Bounds on the pair-binding energy of a 2×4 ladder in the attractive Hubbard model

The eight sites have one orbital each, and the 10 bonds are 1–2–3–4, 5–6–7–8, 1–5, 2–6, 3–7 and 4–8. The Hamiltonian is H = −t Σ hᵢⱼ + U Σ nᵢ↑nᵢ↓, where hᵢⱼ = Σσ (c†ᵢσ cⱼσ + h.c.) hops along a bond. Here t = 1 and U = −2, so energies are in units of t.

E(N) is the lowest energy of this finite lattice model with N electrons and any spin. We bound Δ = E(8) + E(6) − 2E(7).

Bounds are rounded outwards (lower ones down, upper ones up). Differences and percentages come from the printed numbers.

The one-electron levels are ±2.618, ±1.618, ±0.618 and ±0.382, so seven free electrons leave an open shell, with one in the orbital at −0.382. Site by site, the frontier orbital is (0.43, −0.26, −0.26, 0.43, 0.43, −0.26, −0.26, 0.43) at −0.382.

energy | N = 6 | N = 7 | N = 8 | second difference
free electrons | −9.708 | −10.090 | −10.472 | 0.000
least interaction energy | −6 | −6 | −8 | −2
best determinant found (upper bounds) | −12.062 | −13.101 | −14.576 | −0.436
Lanczos vector (upper bounds) | −12.628 | −13.580 | −15.117 | −0.585

The Lanczos vectors have spins 0, 1/2 and 0. To prove Δ < 0, a lower bound on E(7) must exceed the mean of its neighbours' upper bounds, −13.8725. For each N we minimize ⟨H⟩ over moments for which ⟨A†B⟩ is a positive semidefinite matrix and ⟨A†(Σnᵢ − N)⟩ = 0, averaging over the four permutations of the sites that preserve H, and verify the dual solution in interval arithmetic. For N = 7 every multiplet has a member with total Sᶻ = ½, so that is fixed too. Rung 0 draws A and B from 1, cᵢσ, nᵢ, nᵢ↑nᵢ↓, cᵢ↑cᵢ↓ and the spins Sᵢ, and each later rung adds a family, all together with adjoints, spin-rotated images and i ↔ j.

rung | added | most moments | seconds | E(6) ≥ | E(7) ≥ | E(8) ≥ | Δ ≥ | Δ ≤
0 | – | 118 | 0.1 | −15.709 | −16.091 | −18.473 | −7.022 | 4.437
1 | nᵢ↓cᵢ↑ on the 8 sites | 166 | 0.1 | −13.147 | −14.180 | −15.567 | −1.554 | 0.615
2 | c†ⱼ↓cᵢ↑cᵢ↓ on the 10 bonds | 372 | 0.3 | −13.110 | −14.117 | −15.531 | −1.481 | 0.489
3 | nᵢcⱼ↑ on the 10 bonds | 700 | 0.7 | −12.846 | −13.867 | −15.318 | −1.004 | −0.011
4 | c†c and cc on all 28 pairs (the D, Q and G conditions) | 1368 | 4.0 | −12.720 | −13.707 | −15.218 | −0.778 | −0.331
5 | c†ₖ↓cᵢ↑cᵢ↓ on the 10 pairs i, k two bonds apart | 1717 | 8.3 | −12.705 | −13.682 | −15.201 | −0.746 | −0.381
6 | nᵢcₖ↑ on the 10 pairs i, k two bonds apart | 2070 | 12 | −12.692 | −13.668 | −15.188 | −0.720 | −0.409
7 | Sᶻᵢcⱼ↑ + S⁻ᵢcⱼ↓ on the 10 bonds | 2681 | 20 | −12.676 | −13.652 | −15.168 | −0.684 | −0.441

Rung 3 is the first to prove Δ < 0, so no chemical potential makes N = 7 the ground state. Moving one electron between two separate copies that hold 7 each lowers their total energy by 0.441 to 0.684. Rung 7 shows that the determinants' −0.436 is too high. The last brackets on the three energies are 0.048, 0.072 and 0.051 wide, which makes that on Δ 0.243 wide, or 42% of the trial states' |Δ|.

Rung 7 gives these bounds when it is told less about the sector. With only the mean number fixed, it admits an equal mixture of 6 and 8 electrons, so no list of operators could prove Δ < 0.

rung 7 with | E(6) ≥ | E(7) ≥ | E(8) ≥ | Δ ≥ | Δ ≤
no condition on Sᶻ | −12.676 | −13.927 | −15.168 | −0.684 | 0.109
only ⟨Σnᵢ⟩ = N | −12.678 | −13.963 | −15.169 | −0.687 | 0.181

These are some of the last rung's uncertified moments, with the symmetry-averaged trial states' in brackets.

moment | N = 6 | N = 7 | N = 8
⟨n₁⟩ | 0.660 (0.649) | 0.815 (0.801) | 1.000 (1.000)
⟨n₂⟩ | 0.840 (0.851) | 0.935 (0.949) | 1.000 (1.000)
Σ⟨nᵢ↑nᵢ↓⟩ | 1.817 (1.771) | 2.075 (1.985) | 2.700 (2.647)

Around other electron numbers, rung 6 gives:

N | E(N) ≥ | E(N) ≤ | Δ ≥ | trial Δ | Δ ≤
3 | −7.520 | −7.519 | – | – | –
4 | −9.831 | −9.820 | 1.141 | 1.176 | 1.198
5 | −10.979 | −10.945 | −0.633 | −0.558 | −0.490
6 | −12.692 | −12.628 | 0.609 | 0.731 | 0.859
7 | −13.668 | −13.580 | −0.720 | −0.585 | −0.409
8 | −15.188 | −15.117 | 0.898 | 1.074 | 1.216
9 | −15.668 | −15.580 | −0.720 | −0.585 | −0.409
10 | −16.692 | −16.628 | 0.609 | 0.731 | 0.859
11 | −16.979 | −16.945 | – | – | –